Handy–Bessis bounds for the potential 10/r⁶ + 0.5/r + r (two dimensions, ℓ = 0)

A particle in two dimensions has H = ½p² + V(r), with V = 10/r⁶ + 0.5/r + r and ħ = m = 1. Its angular momentum is ℓ = 0. Bound the lowest level of this sector, E₀.

Bounds, including derived ones, are rounded outwards (lower ones down, upper ones up). Widths and widening factors come from the printed numbers.

The reduced radial function u obeys −0.5u″ + Uu = Eu, with U = 10r⁻⁶ − 0.125r⁻² + 0.5r⁻¹ + r, and vanishes at the origin faster than any power. The lowest state has no node, so μₜ = ∫rᵗu dr are the moments of a positive measure. For a test function h, (H − E)h = R with
  R = −0.5h″ + (r + 0.5r⁻¹ − 0.125r⁻² + 10r⁻⁶ − E)h.
At E = E₀, ∫Ru dr = 0. Taking h = rᵗ for any integer t gives
  μₜ₊₁ − Eμₜ + 0.5μₜ₋₁ − 0.125(2t − 1)²μₜ₋₂ + 10μₜ₋₆ = 0
With μ₀ = 1, in terms of E, μ₁, μ₋₁, μ₂, μ₋₂, μ₋₃ and μ₋₄,
  μ₋₆ = (8E − 8μ₁ − 4μ₋₁ + μ₋₂)/80
  μ₋₇ = (−8 + 8Eμ₋₁ − 4μ₋₂ + 9μ₋₃)/80
  μ₋₅ = (−4 + 8Eμ₁ + μ₋₁ − 8μ₂)/80
  μ₋₈ = (−8μ₋₁ + 8Eμ₋₂ − 4μ₋₃ + 25μ₋₄)/80

Their Hankel matrix must be positive, also when weighted by r. Where that fails, some h has R > 0, which the integral above forbids at E₀. At E = 2.9,
  h = r⁴ + 100r³ − 1000r² + 3200r − 3400 + 1200r⁻¹
  h″ = 12r² + 600r − 2000 + 2400r⁻³
  R = r⁵ + 97.1r⁴ − 1289.5r³ + 6143.875r² − 13492.5r + 13785 − 5580r⁻¹ + 1035r⁻² − 350r⁻³ − 10000r⁻⁴ + 32000r⁻⁵ − 34000r⁻⁶ + 12000r⁻⁷
R is positive for r > 0, with minimum 7.4 at r ≈ 1.98. As h > 0 too, the local energy E + R/h exceeds E, and E₀ > 2.9 (Barta).
At E = 3,
  h = r⁵ − 50r⁴ + 1000r³ − 7000r² + 19900r − 20735 + 7040r⁻¹ + 300r⁻²
  h″ = 20r³ − 600r² + 6000r − 14000 + 14080r⁻³ + 1800r⁻⁴
  R = r⁶ − 53r⁵ + 1150.5r⁴ − 10035.125r³ + 41706.25r² − 87060r + 87070 − 33665r⁻¹ + 4711.875r⁻² + 2230r⁻³ − 70937.5r⁻⁴ + 199000r⁻⁵ − 207350r⁻⁶ + 70400r⁻⁷ + 3000r⁻⁸
R is positive for r > 0, with minimum 1.2 at r ≈ 2.00. Also h > 0, so E₀ > 3.
At E = 3.4,
  h = r⁵ + 400r⁴ − 6600r³ + 40800r² − 117000r + 157300 − 99000r⁻¹ + 24000r⁻²
  h″ = 20r³ + 4800r² − 39600r + 81600 − 198000r⁻³ + 144000r⁻⁴
  R = r⁶ + 396.6r⁵ − 7959.5r⁴ + 63429.875r³ − 261470r² + 596125r − 738220 + 453885r⁻¹ − 146762.5r⁻² + 57375r⁻³ + 333000r⁻⁴ − 1170000r⁻⁵ + 1573000r⁻⁶ − 990000r⁻⁷ + 240000r⁻⁸
R is positive for r > 0, with minimum 48 at r ≈ 1.50. Here h changes sign at r ≈ 0.960 and 4.08. Kept only where h < 0, so that hR < 0, the test function is a trial state of energy below E, so E₀ < 3.4.
The table has the best bounds found as more moments are used, each with an exactly checked h. Diagonalization guides the search for E. The interval's width is relative to the first excitation energy in this sector, E₁ − E₀ ≈ 1.28.

moments | matrix size | E₀ | width | seconds
r⁻⁵ to r³ | 5 | ≥ 2.32 | — | 0.03
r⁻⁶ to r⁴ | 6 | ≥ 2.57 | — | 0.04
r⁻⁷ to r⁵ | 7 | ≥ 2.98 | — | 0.06
r⁻⁸ to r⁶ | 8 | [3.04, 3.36] | 0.25 | 0.06
r⁻⁹ to r⁷ | 9 | [3.193, 3.35] | 0.12 | 0.08
r⁻¹¹ to r⁹ | 11 | [3.2221, 3.235] | 0.010 | 0.1
r⁻¹³ to r¹¹ | 13 | [3.22410, 3.22499] | 7.0×10⁻⁴ | 0.2
r⁻¹⁵ to r¹³ | 15 | [3.22442, 3.224549] | 1.0×10⁻⁴ | 0.3
r⁻¹⁷ to r¹⁵ | 17 | [3.224506, 3.2245176] | 9.1×10⁻⁶ | 0.4
r⁻²¹ to r¹⁹ | 21 | [3.22451549, 3.22451563] | 1.1×10⁻⁷ | 0.8

With moments from r⁻¹¹ to r⁹: leaving out the matrix weighted by r widens the interval to [3.11, 3.236], by a factor of 9.8.

E₀ is concave in the coefficient of r⁻¹ in V, with slope ⟨r⁻¹⟩. The same method gives E₀ ≥ 3.1345316 at 0.3 and E₀ ≥ 3.3138212 at 0.7. The chords to E₀ ≤ 3.22451563 at 0.5 put ⟨r⁻¹⟩ in [0.4465, 0.4500], and diagonalization gives 0.4482.

Let E* be the lowest level for ℓ = 1. With test functions h,
  R = −0.5h″ + (r + 0.5r⁻¹ + 0.375r⁻² + 10r⁻⁶ − E)h
  μₜ₊₁ − Eμₜ + 0.5μₜ₋₁ − 0.125(2t + 1)(2t − 3)μₜ₋₂ + 10μₜ₋₆ = 0
  μ₋₆ = (8E − 8μ₁ − 4μ₋₁ − 3μ₋₂)/80
  μ₋₇ = (−8 + 8Eμ₋₁ − 4μ₋₂ + 5μ₋₃)/80
  μ₋₅ = (−4 + 8Eμ₁ − 3μ₋₁ − 8μ₂)/80
At E = 3,
  h = r⁴ + 50r³ − 600r² + 2100r − 2300 + 840r⁻¹
  h″ = 12r² + 300r − 1200 + 1680r⁻³
  R = r⁵ + 47r⁴ − 749.5r³ + 3919.375r² − 9031.25r + 9165 − 2882.5r⁻¹ − 432.5r⁻² − 25r⁻³ − 6000r⁻⁴ + 21000r⁻⁵ − 23000r⁻⁶ + 8400r⁻⁷
R is positive for r > 0, with minimum 2.3 at r ≈ 1.95. Also h > 0, so E* > 3.
At E = 3.5,
  h = r⁵ + 200r⁴ − 3500r³ + 22500r² − 66900r + 93700 − 62000r⁻¹ + 16000r⁻²
  h″ = 20r³ + 2400r² − 21000r + 45000 − 124000r⁻³ + 96000r⁻⁴
  R = r⁶ + 196.5r⁵ − 4199.5r⁴ + 34840.375r³ − 148525r² + 348287.5r − 437462.5 + 254772.5r⁻¹ − 49862.5r⁻² + 11750r⁻³ + 183000r⁻⁴ − 669000r⁻⁵ + 937000r⁻⁶ − 620000r⁻⁷ + 160000r⁻⁸
R is positive for r > 0, with minimum 29 at r ≈ 3.11. Here h changes sign at r ≈ 1.00 and 4.20, so E* < 3.5.
Moments from r⁻²¹ to r¹⁹ put E* in [3.32991504, 3.32991519], and E* − E₀ in [0.10539941, 0.10539970].